Moment hierarchy for the spin-5/2 Heisenberg model on a partly triangle-decorated star lattice, J = (1, 0.5, 0.5)

Spins 5/2 sit on the infinite star lattice with an extra site joined to both ends of each bond of one kind. Its 2D cell has twelve sites (A1 to A6, B1 to B6), and A5(0,−1) is A5 shifted by (0,−1) cells. Each cell's 21 bonds form three symmetry classes:
class 1, J₁ = 1: A1–A2, A1–A3, A2–A3, A4–A5, A4–A6, A5–A6 (original bonds, making triangles)
class 2, J₂ = 0.5: A1–B1, A1–B4, A2–B1, A2–B2, A3–B2, A3–B4, A4–B3, A4–B5, A5–B3, A5–B6, A6–B5, A6–B6 (making hexagons)
class 3, J₃ = 0.5: A1–A5(0,−1), A2–A4, A3–A6(−1,0) (original bonds, making dimers)
H = Σ J Sᵢ·Sⱼ counts each bond once, with ħ = 1. Bound the ground-state energy per site, e.

Bounds and proved ranges are rounded outwards (lower ends down, upper ends up). Gaps and percentages come from the printed numbers.

Let c₁, c₂, c₃ be the means of ⟨S·S⟩ over each class. Then e = 0.5 c₁ + 0.5 c₂ + 0.125 c₃. Adding angular momenta shows c₃ ≥ −35/4 on a bond, 3c₁ ≥ −51/4 on a triangle (A1, A2, A3) and c₁ + 2c₂ ≥ −51/4 on a triangle (A1, A2, B1). Multiplying by 0.125, 1/12 and 0.25 and summing gives e ≥ −5.3438.

Any state bounds e from above. These repeat a unit along the given cell vectors, perhaps with commuting or disjoint gates on top, so that interval arithmetic can evaluate them on the infinite lattice.
optimized unit | repeated by | e ≤
twelve unentangled spins | (1,0) (0,1) | −3.9062
twelve spins with 21 commuting gates exp(−iθSᶻSᶻ), one a bond, in local axes | (1,0) (0,1) | −4.2319
four 6-site clusters | (1,0) (1,−2) | −4.2634
four 6-site clusters joined by six 2-site gates | (1,0) (1,−2) | −4.3239

The matrix ⟨P†Q⟩ over any list of operators is positive semidefinite in every state. A ground state averaged over symmetries keeps its energy, so entries can be equated under translations and 12 point operations, and many vanish or coincide by spin symmetries and time reversal. Optimizing over the remaining entries, or moments, is a semidefinite program, whose dual certificate is verified in interval arithmetic. Lists are centred on A1 and B1, with 1 included, and reach is the sum of an operator's sites' distances from the centre, in bonds. For example, with A1, A2, B1 as sites 0 to 2, the matrix's real part, summed over components, includes
P \ Q | S₀ | S₁ | S₂ | iS₀×S₁ | iS₀×S₂
S₀ | 35/4 | c₁ | c₂ | −c₁ | −c₂
S₁ | c₁ | 35/4 | c₂ | c₁ | 0
S₂ | c₂ | c₂ | 35/4 | 0 | c₂
iS₀×S₁ | −c₁ | c₁ | 0 | 1225/16 − c₁ − ⟨(S₀·S₁)²⟩ | (35/4)c₂ − Re⟨(S₀·S₁)(S₀·S₂)⟩
iS₀×S₂ | −c₂ | 0 | c₂ | (35/4)c₂ − Re⟨(S₀·S₁)(S₀·S₂)⟩ | 1225/16 − c₂ − ⟨(S₀·S₂)²⟩

rung | operators added (how many at each centre) | moments | e ≥ | relative gap to −4.3239 | uncertified c₁, c₂, c₃ | seconds
1 | Sᵢ to reach 1 (6+3) | 7 | −5.4688 | 26% | −4.38, −4.38, −8.75 | <0.1
2 | Sᵢ to reach 4 (38+27) | 84 | −5.4688 | 26% | −4.38, −4.38, −8.75 | <0.1
3 | Sᵢ·Sⱼ on bonds to reach 7 (53+38) | 268 | −5.4688 | 26% | −4.38, −4.38, −8.75 | <0.1
4 | Sᵢ×Sⱼ on bonds to reach 6 (37+26) | 464 | −4.5248 | 4.6% | −3.68, −3.74, −6.51 | 0.3
5 | rank-2 SᵢSⱼ on bonds to reach 6 (37+26) | 464 | −4.5248 | 4.6% | −3.68, −3.74, −6.51 | 0.4
6 | products of spins two steps apart to reach 3 (60+27) | 1027 | −4.4390 | 2.7% | −3.59, −3.68, −6.42 | 1
7 | three-spin products to reach 2 (40+4) | 1376 | −4.4200 | 2.2% | −3.59, −3.64, −6.40 | 2
8 | Sᵢ to reach 5 (60+46); Sᵢ·Sⱼ on bonds to reach 8 (59+41); Sᵢ×Sⱼ on bonds to reach 8 (59+41); rank-2 SᵢSⱼ on bonds to reach 8 (59+41); products of spins two steps apart to reach 6 (192+126); three-spin products to reach 4 (108+48) | 4427 | −4.3992 | 1.7% | −3.59, −3.63, −6.33 | 43
Rank 2 is the symmetric traceless part of the tensor product, and pairs two steps apart get all three products. Three-spin products live on connected triples, as Sᵢ(Sⱼ·Sₖ) and Sᵢ·(Sⱼ×Sₖ). The levels of a triangle require 3c₁ ≥ −12.75, but rungs 1, 2 and 3 have −13.14, −13.14 and −13.14. Rung 4 has −11.04.

Starting from rung 7's −4.4200, each group of operators is either dropped or extended by one shell, and the extensions' gains were used to choose rung 8:
operators | e ≥ if dropped | next reach (how many) | moments | e ≥ if extended
Sᵢ | −4.4592 | 5 (60+46) | 1692 | −4.4181
Sᵢ·Sⱼ on bonds | −4.4347 | 8 (59+41) | 1433 | −4.4200
Sᵢ×Sⱼ on bonds | −4.4661 | 7 (53+38) | 1661 | −4.4169
rank-2 SᵢSⱼ on bonds | −4.4200 | 7 (53+38) | 1661 | −4.4200
products of spins two steps apart | −4.4423 | 4 (108+72) | 1806 | −4.4140
three-spin products | −4.4390 | 3 (80+28) | 1802 | −4.4128
Dropping Sᵢ×Sⱼ on bonds costs most, 0.0461 or 48% of that rung's gap. Of the extensions that were run, that of three-spin products gains most, 0.0072 or 7.5% of that rung's gap.

Rung 8 raises the −5.3438 worked out above to −4.3992, with a separate certificate that isn't printed. So −4.3992 ≤ e ≤ −4.3239, which is 0.4177 to 0.4930 below the unentangled state's −3.9062. Minimizing and maximizing a mean under rung 7 and e ≤ −4.3239 bounds it too.
symmetry-averaged mean | rung 8, uncertified | best trial state | proved range
c₁ | −3.587 | −3.564 | −3.925 to −2.961
c₂ | −3.627 | −3.561 | −4.076 to −3.176
c₃ | −6.332 | −6.091 | −7.363 to −4.847
S·S on A1–B2 (2 steps) | 6.036 | not run | ≥ 4.267
S·S on A1–A4 (2 steps) | 2.813 | not run | 1.799 to 3.224
S·S on A1–B5(0,−1) (3 steps) | −5.817 | not run | −7.024 to −3.172
S·S on A1–A6 (3 steps) | −1.357 | not run | not run
S·S on A1–B6 (4 steps) | 2.848 | not run | not run

At other values of the spin S, rung 7 and a state with commuting gates, its repeating unit and angles chosen afresh for each row, give these bounds, beside the rung's uncertified means, all divided by S²:
S | e/S² ≥ | e/S² ≤ | relative gap | c₁ | c₂ | c₃ | S·S on A1–B2
1/2 | −1.0554 | −0.8902 | 19% | −0.94 | −0.94 | −0.93 | 0.96
1 | −0.8398 | −0.7565 | 11% | −0.69 | −0.73 | −1.04 | 0.91
3/2 | −0.7652 | −0.7123 | 7.4% | −0.63 | −0.65 | −1.04 | 0.94
2 | −0.7287 | −0.6902 | 5.6% | −0.59 | −0.61 | −1.03 | 0.96
3 | −0.6931 | −0.6683 | 3.7% | −0.56 | −0.57 | −1.02 | 0.98